Delsarte–Yudin and Cohn–Woo three-point bounds for 11 axes on ℝP⁴ with the Coulomb repulsion 1/r

N = 11 undirected axes in ℝ⁵ act as classical particles. Two at an angle θ have the distance r = sin θ. The energy E sums 1/r over all 55 pairs, and E₀ is its minimum.

Bounds are rounded outwards (lower ones down, upper ones up). The percentages that pairs and triples leave or close come from the printed bounds, and shares of the slack are rounded so that they add up.

With t = cos²θ, a pair has f(t) = 1/(1 − t)^(1/2). The zonal polynomials of ℝP⁴ are P₁ = (5t − 1)/4, P₂ = (21t² − 14t + 1)/8, P₃ = (429t³ − 495t² + 135t − 5)/64, P₄ = (2431t⁴ − 4004t³ + 2002t² − 308t + 7)/128, … By the addition theorem, each structure factor S_k = 1 + (2/11) Σ_pairs P_k(t) is a sum of squares. For h = Σ c_k P_k,
E = 60.5 c₀ − 5.5 h(1) + Σ_pairs (f − h) + 5.5 Σ_(k≥1) c_k S_k,
so E₀ ≥ 60.5 c₀ − 5.5 h(1) if h ≤ f and c₁, c₂, … ≥ 0.

Where should h touch f? The uniform moments are ⟨t^j⟩ = 1/5, 3/35, … If S₁ to S_m vanished, a particle's 10 partners would have Σ t^j = 11⟨t^j⟩ − 1 = 6/5, −2/35, … up to j = m. Rule m, the Gauss or Radau quadrature for these sums, puts w partners at each root t of a polynomial. As f's derivatives are nonnegative, its Hermite interpolant there is an h ≤ f. Each has c_k ≥ 0, and proves E₀ ≥ 5.5 Σ w f. The last column is the rule's own 1 + Σ w P_(m+1)(t), which no real configuration can make negative. All entries are calculated from the unrounded t and w.
m | polynomial | t (w) | f(t) | lower bound | S_(m+1)
1 | 25t − 3 | 3/25 (10) | 1.066 | 58.6301 | 0.53
At m = 2, the rule has a root outside (0, 1). Rule 1 has S₃ = 1.8, S₄ = 0.41, S₅ = 1.3, S₆ = 1.0, S₇ = 0.80, and nothing negative up to k = 12, so by duality those degrees add nothing.

The tangent at t = 0.1 is, to 6 decimals,
h = 1.054093 + 0.585607(t − 0.1)
= 0.995532 + 0.585607t
= 1.112653 + 0.468486 P₁.
Here f − h = (t − 0.1)² f⁽²⁾(ξ)/2 ≥ 0, h(1) = 1.581139 and E₀ ≥ 58.619.

Rule 1 needs equiangular axes with Σ_z (x·z)(z·y) = (11/5) x·y. Among the 9 triangles on a pair, positive minus negative products of cosines would number (1/5)/√t = 0.5774, so 4.7887 would be positive, which isn't an integer. About one particle, each of its partners would see others at azimuthal cosines 0.257 (×4.789), −0.53 (×4.211), so (from the unrounded values) their structure factors on S³ would start 0, 0, 0.91, 0.33, 2, 1.69, −0.14, first negative at k = 7.

For three distinct particles x, y, z let u = x·y, v = x·z, p = y·z − uv and q = (1 − u²)(1 − v²). The zonal polynomials of the azimuths about x become Q₀ = 1, Q₁ = p, Q₂ = (4p² − q)/3, Q₃ = 2p³ − pq, Q₄ = (16p⁴ − 12p²q + q²)/5, Q₅ = (16p⁵ − 16p³q + 3pq²)/3, … Averaged over triples, for i, j of the parity of k, M_k[i, j] = 9⟨u^i v^j Q_k⟩ + ⟨u^(i+j) (1 − u²)^k⟩ is positive semidefinite, by the same addition theorem, and the Gram determinant requires q ≥ p². A semidefinite program adds this up to total degree D, and interval arithmetic verifies its bound.
D | moments | nearest shells t (w) with w > 0.06, uncertified | lower bound | seconds
8 | 14 | 0.12 (10) | no gain | 0.2
12 | 33 | 0.12 (10) | no gain | 0.3
16 | 63 | 0.08 (2.1), 0.13 (7.9) | 58.6461 | 0.96
20 | 107 | 0.01 (0.1), 0.09 (2.6), 0.13 (7.3) | 58.6465 | 4.7

The best of 1000 numerical descents has, numerically, 2 kinds of site (10 + 1). Its pairs lie at t = 0.082 (×30), 0.144 (×10), 0.183 (×15), where f = 1.044, 1.081, 1.106 (at the unrounded t). Its verified energy gives 58.6465 ≤ E₀ ≤ 58.7081. Random positions average 64.795, so the correlation energy (the amount that the upper bound saves) is 6.087. Pairs alone leave 1.3% of the correlation energy. Triples close 0% of that at D = 8, 0% at D = 12, 20.5% at D = 16 and 21.0% at D = 20, leaving 1.0%.

At D = 16 the gain over pairs (uncertified) falls to 46% without M₁ and 47% without M₂. It stays above 95% without any one of q ≥ p², M₀, M₃, M₄ and M₅. These tests don't cover the other constraints. At D = 20, S₁ to S₃ are 0, 0.54, 1.7 in the relaxed optimum (where 0 means under 10⁻⁴) and 0.0080, 0.57, 1.7 in the trial. On the trial, the certificate's slack comes from M₁ (42%), M₂ (20%), M₇ (18%), penalized triangles (17%) and smaller terms (3%). No pair's slack can exceed the gap, so interval bounds on it show that a ground state has every r in [0.21, 0.31] or [0.5, 1].